Classical Heisenberg spins on the triangular lattice, with J₁, J₂, J₃, J₄ and J₆

The infinite triangular lattice consists of the integer points (x, y), with metric R² = x² + xy + y². Each site has a classical unit vector S in three dimensions, and H = Σ J Sᵢ·Sⱼ, counting each pair once, with couplings labelled by symmetry class.

class | R² | example | pairs per site
1 | 1 | (0,0) to (1,0) | 3
2 | 3 | (0,0) to (1,1) | 3
3 | 4 | (0,0) to (2,0) | 3
4 | 7 | (0,0) to (2,1) | 6
6 | 12 | (0,0) to (2,2) | 3

Bound the ground-state energy per site, E₀, for (J₁, J₂, J₃, J₄, J₆) = (−20, −7, 12, −13, 10), (−5, −3, 2, 2, 1), (4, −1, 1, 1, −1) and (6, 6, −1, 3, 7).

Decimal bounds are rounded outwards (lower ones down, upper ones up). The field that saturates the spins is rounded up, and gaps come from the printed bounds.

The Luttinger–Tisza method relaxes |S| = 1 on every site to ⟨|S|²⟩ = 1 on average. The energy is then a quadratic form in Fourier modes, so E₀ ≥ min λ(k), where λ is Λ = ½ Σ J e^(ik·r), summed over the separations r. Here k·r = ux + vy.
Λ = J₁(cos u + cos(u−v) + cos v) + J₂(cos(2u−v) + cos(u+v) + cos(u−2v)) + J₃(cos 2u + cos(2u−2v) + cos 2v) + J₄(cos(3u−v) + cos(3u−2v) + cos(2u+v) + cos(2u−3v) + cos(u+2v) + cos(u−3v)) + J₆(cos(4u−2v) + cos(2u+2v) + cos(2u−4v))

Symmetric points of the zone give:
k₁ = (0°, 0°): 3J₁ + 3J₂ + 3J₃ + 6J₄ + 3J₆
k₂ = (180°, 0°): 3J₃ + 3J₆ − J₁ − J₂ − 2J₄
k₃ = (−120°, 120°): (6J₂ + 6J₆ − 3J₁ − 3J₃ − 6J₄)/2

For (−20, −7, 12, −13, 10), in terms of each class's mean C = ⟨Sᵢ·Sⱼ⟩, the energy per site is E = −60C₁ − 21C₂ + 36C₃ − 78C₄ + 30C₆ ≥ −225. A squared sum of the spins a, b, c, … of a cluster is never negative, and averaging it over the cluster's symmetry images constrains these means. Brackets give the classes of its pairs. Elaborate squares can do better than simple ones, but are listed only where they match the best bound from λ.
On the rectangle a (0,−1), b (−1,0), c (1,0), d (0,1) [ab, cd in class 1; ac, bd in 2; ad, bc in 3], ⟨|b + c − a − d|²⟩ = 4 − 4C₁ − 4C₂ + 4C₃, so L₁ = 1 − C₁ − C₂ + C₃ ≥ 0.
On the 4-site cluster a (0,0), b (1,0), c (0,1), d (2,2) [ab, ac, bc in 1; bd, cd in 4; ad in 6], ⟨|b + c − a − d|²⟩ = 4 − 2C₁ − 4C₄ + 2C₆, so L₂ = 2 − C₁ − 2C₄ + C₆ ≥ 0.
On a (2,−1), b (0,0), c (−2,1), d (0,2) [ab, bc in 2; bd in 3; ad, cd in 4; ac in 6], ⟨|b + d − a − c|²⟩ = 4 − 4C₂ + 2C₃ − 4C₄ + 2C₆, so L₃ = 2 − 2C₂ + C₃ − 2C₄ + C₆ ≥ 0.
On a (2,−1), b (−1,0), c (0,0), d (1,2) [bc in 1; ac in 2; ab, ad, cd in 4; bd in 6], ⟨|a − b + c − d|²⟩ = 4 − 2C₁ + 2C₂ − 6C₄ + 2C₆, so L₄ = 2 − C₁ + C₂ − 3C₄ + C₆ ≥ 0. So E + 93 = 33L₁ + 9L₂ + 3L₃ + 18L₄ ≥ 0.
In floating point, λ = −93, 119, 60 at the symmetric points. The least found is −93, at k₁.
Collinear spins at azimuth k·r on the site at r, with k = (0°, 0°), all at polar angle 90° (as whenever none is given), have C = (1, 1, 1, 1, 1) and E = −93. So E₀ = −93. Relative to the size of the upper bound, the gaps were 142% (bonds) and 0 (squares).

For (−5, −3, 2, 2, 1), E = −15C₁ − 9C₂ + 6C₃ + 12C₄ + 3C₆ ≥ −45.
On a (2,−1), b (0,0), c (1,0), d (1,1), e (2,1), f (0,2) [ac, bc, cd, de, df in 1; ab, ad, bd, ce, cf, ef in 2; ae, bf in 3; af, be in 4], ⟨|a + b − c − d + e + f|²⟩ = 6 − 6C₁ − 4C₂ + 4C₃ + 4C₄, so L₅ = 3 − 3C₁ − 2C₂ + 2C₃ + 2C₄ ≥ 0.
On a (1,−1), b (−2,0), c (0,0), d (0,2) [ac in 1; bc, cd in 3; ab, ad in 4; bd in 6], ⟨|a + b − c + d|²⟩ = 4 − 2C₁ − 4C₃ + 4C₄ + 2C₆, so L₆ = 2 − C₁ − 2C₃ + 2C₄ + C₆ ≥ 0.
On (2,−2), (−2,0), (0,2) [all pairs in class 6], ⟨|a + b + c|²⟩ = 3 + 6C₆, so L₇ = 1 + 2C₆ ≥ 0. So E + 69/4 = (9/2)L₅ + (3/2)L₆ + (3/4)L₇ ≥ 0.
Here λ = −3, 13, −15/2 at the symmetric points. A numerical search suggests the line k = (q, 0). Along it, with t = cos q, λ = 8t⁴ + 16t³ + 6t² − 24t − 9, which is least at t = 0.5232. The least found is −17.0234, at k = (58.5°, 0°). A grid of N steps along each reciprocal period misses at most B(2π/N)²/8, where B sums bounds on Λ's second derivatives in those phases. With B = 248, the grids N = 8, 64, 8192 (refined only where needed, in interval arithmetic) have the least λ = −15.3137, −16.9759, −17.0234, and so prove E₀ ≥ −34.5, −17.28, −17.0235.
Coplanar spins with k = (58.5°, 0°) have C = (0.681666, 0.197002, 0.030673, −0.309470, −0.498589) and E ≤ −17.0233. So −17.0235 ≤ E₀ ≤ −17.0233. The gaps were 164% (bonds), 1.3% (squares) and 0.0012% (Luttinger–Tisza, all from the grid and rounding). The lower bound used only ⟨|S|²⟩ = 1, so it holds for every mode. The uniform mode has eigenvalue −3, so at magnetization M, E ≥ −17.0235 + 14.0235M², and a field h ≥ 28.05, which adds −hM, saturates the spins.

For (4, −1, 1, 1, −1), E = 12C₁ − 3C₂ + 3C₃ + 6C₄ − 3C₆ ≥ −27.
On (0,0), (1,0), (0,1) [all pairs in class 1], ⟨|a + b + c|²⟩ = 3 + 6C₁, so L₈ = 1 + 2C₁ ≥ 0.
On (0,0), (2,0), (0,2) [all pairs in class 3], ⟨|a + b + c|²⟩ = 3 + 6C₃, so L₉ = 1 + 2C₃ ≥ 0.
On (3,0), (0,1), (1,3) [all pairs in class 4], ⟨|a + b + c|²⟩ = 3 + 6C₄, so L₁₀ = 1 + 2C₄ ≥ 0. So E + 33/2 = 6L₈ + (3/2)L₉ + 3L₁₀ + 3(1 − C₂) + 3(1 − C₆) ≥ 0.
Here λ = 15, −5, −33/2 at the symmetric points. The least found is −33/2, at k₃.
Coplanar spins with k = (120°, −120°) have C = (−1/2, 1, −1/2, −1/2, 1) and E = −33/2. So E₀ = −33/2. The gaps were 64% (bonds) and 0 (squares).

For (6, 6, −1, 3, 7), E = 18C₁ + 18C₂ − 3C₃ + 18C₄ + 21C₆ ≥ −78.
On the regular hexagon a (1,0), b (2,0), c (0,1), d (2,1), e (0,2), f (1,2) [ab, ac, bd, ce, df, ef in 1; ad, ae, bc, bf, cf, de in 2; af, be, cd in 3], ⟨|a + b + c + d + e + f|²⟩ = 6 + 12C₁ + 12C₂ + 6C₃, so L₁₁ = 1 + 2C₁ + 2C₂ + C₃ ≥ 0.
On the centred triangle a (2,−2), b (−2,0), c (0,0), d (0,2) [ac, bc, cd in 3; ab, ad, bd in 6], ⟨|a + b − c + d|²⟩ = 4 − 6C₃ + 6C₆, so L₁₂ = 2 − 3C₃ + 3C₆ ≥ 0.
On a (2,−2), b (1,−1), c (−2,0), d (−1,0), e (0,1), f (0,2) [ab, cd, ef in 1; bd, be, de in 2; ad, ae, bc, bf, ce, df in 4; ac, af, cf in 6], ⟨|a + b + c + d + e + f|²⟩ = 6 + 6C₁ + 6C₂ + 12C₄ + 6C₆, so L₁₃ = 1 + C₁ + C₂ + 2C₄ + C₆ ≥ 0. So E + 83/4 = (9/4)L₇ + (9/2)L₁₁ + (5/2)L₁₂ + 9L₁₃ ≥ 0.
Here λ = 72, 0, 45/2 at the symmetric points. A numerical search suggests the line k = (q, 0). Along it, with t = cos q, λ = 56t⁴ + 24t³ − 8t² + 12t − 12, which is least at t = −0.5937. The least found is −20.0091, at k = (126.4°, 0°). With B = 616, the grids N = 8, 64, 8192 have the least λ = −18.9706, −19.9165, −20.0091, and so prove E₀ ≥ −66.5, −20.66, −20.0092.
Coplanar spins with k = (126.4°, 0°) have C = (−0.06228, −0.49418, 0.13619, 0.01842, −0.47218) and E ≤ −20.0090. So −20.0092 ≤ E₀ ≤ −20.0090. The gaps were 290% (bonds), 3.7% (squares) and 0.0010% (Luttinger–Tisza, all from the grid and rounding).